Torsional levels of 3-acetylpyridine

Let φ be the O–C–C–C(also bonded to H and N) dihedral angle of 3-acetylpyridine (SMILES CC(=O)c1cccnc1). In cm⁻¹, on 2π-periodic functions,

H = −F d²/dφ² + V, F = 0.538, V = 889 + 126 cos φ − 817 cos 2φ + 24 cos 3φ + 78 cos 4φ.

V was fitted to MP2/def2-TZVP energies along a relaxed scan (rms error 5 cm⁻¹), and F to the inverse reduced moment of inertia; the rounded numbers define H. Let E₀ < E₁ < … be the levels whose states are even in φ. Bound the ground level E₀ and the spacings above it, and find what they prove about the shape of 3-acetylpyridine. All claims are about this model, not about experiment.

Bounds, including derived ones, the tabulated min U and any figure marked "at least", are rounded outwards (lower ones down, upper ones up). Percentages come from the printed numbers.

Between 0° and 180°, V peaks at 89° (1784.3). The well at 0° has V = 300.0000 and V″ = 1678.000, so its harmonic quantum is √(2·0.538·1678.000) = 42.4915 and its harmonic ground level 321.2458. The well at 180° has V = 0.0000 and V″ = 2362.000, so its harmonic quantum is √(2·0.538·2362.000) = 50.4134 and its harmonic ground level 25.2067.

For any S(φ), Barta's inequality with exp S gives E₀ ≥ min U, where U = V − 0.538(S″ + S′²). A cosine series S makes U a polynomial in cos φ, whose minimum is checked by Sturm's theorem.

S = −46.9 cos φ gives U ≈ 297.305 + 100.768 cos φ − 225.305 cos 2φ + 24.000 cos 3φ + 78.000 cos 4φ, with the minima 233 at 30° and 25.137 at 174°.

S = −52.1 cos φ − 1.3 cos 2φ gives a U with the minima 25.913 at 46° and 25.169 at 174°.

S = −48.4984307 cos φ + 2.8209802 cos 2φ + 1.42378791 cos 3φ gives a U with the minima 287 at 0°, 25.268919 at 166° and 25.268919 at 176°.

cosines in S | best min U found | distance to the upper bound 25.268934, relative to the zero-point energy 25.3 | time
1 | 25.13 | 0.55% | 80 ms
2 | 25.16 | 0.43% | 100 ms
3 | 25.268918 | 6.3×10⁻⁵% | 200 ms

Excited levels need another argument. Keep cos mφ for m ≤ M. Within the omitted waves H ≥ 0.538m², and only the first 4 of them couple back, so a finite matrix bounds every level from below. That floor passes E₃ only from m ≈ √(321.4/0.538) = 24.4. The upper ends are Ritz values, and the results after this table use M = 48. Rows that would repeat the one above are left out.

M | E₀ | E₃ | time
8 | [−184, 41] | [64, 552] | 7 ms
16 | [−75, 26] | [151, 322] | 10 ms
24 | [25.2671, 25.2692] | [208, 322] | 20 ms
32 | [25.268933, 25.268934] | [321.410991, 321.410992] | 30 ms

In this table Barta's bound with 3 cosines is passed at M = 32. The lowest harmonic level, 25.2067, is too low by at least 0.062.

With E₁ in [126.7681, 126.7682], the spacing E₁ − E₀ is 101.49 to 101.50. The same truncation works in the other sector, where the bounds are subtracted before rounding. Among sin mφ, the lowest level is 50.649 to 50.650 above E₀. E₀ is about 1759.0 below the lowest peak, at 89°.

Which levels belong to the well at 0°? A Ritz vector's residual, over the certified distance to the neighbouring levels, bounds the error in any probability (Davis–Kahan), here by 1×10⁻⁸. The weights from 0° to 89°, with its symmetric images, are:

level | energy | weight
E₀ | [25.268933, 25.268934] | ≤ 0.001
E₁ | [126.7681, 126.7682] | ≤ 0.001
E₂ | [228.8874, 228.8875] | ≤ 0.001
E₃ | [321.410991, 321.410992] | ≥ 0.999

So E₃ is the first of these levels to lie mostly in that range, and it is below the well's rim, 1784.3. That conformer of 3-acetylpyridine is 296.14 to 296.15 cm⁻¹ above the ground level. Against the well at 180°, the minima alone would say 300.00, and the harmonic levels 296.04.

Gaps and ratios use the printed bounds unless stated. Intermediate decimals and uncertified values are each rounded from full precision.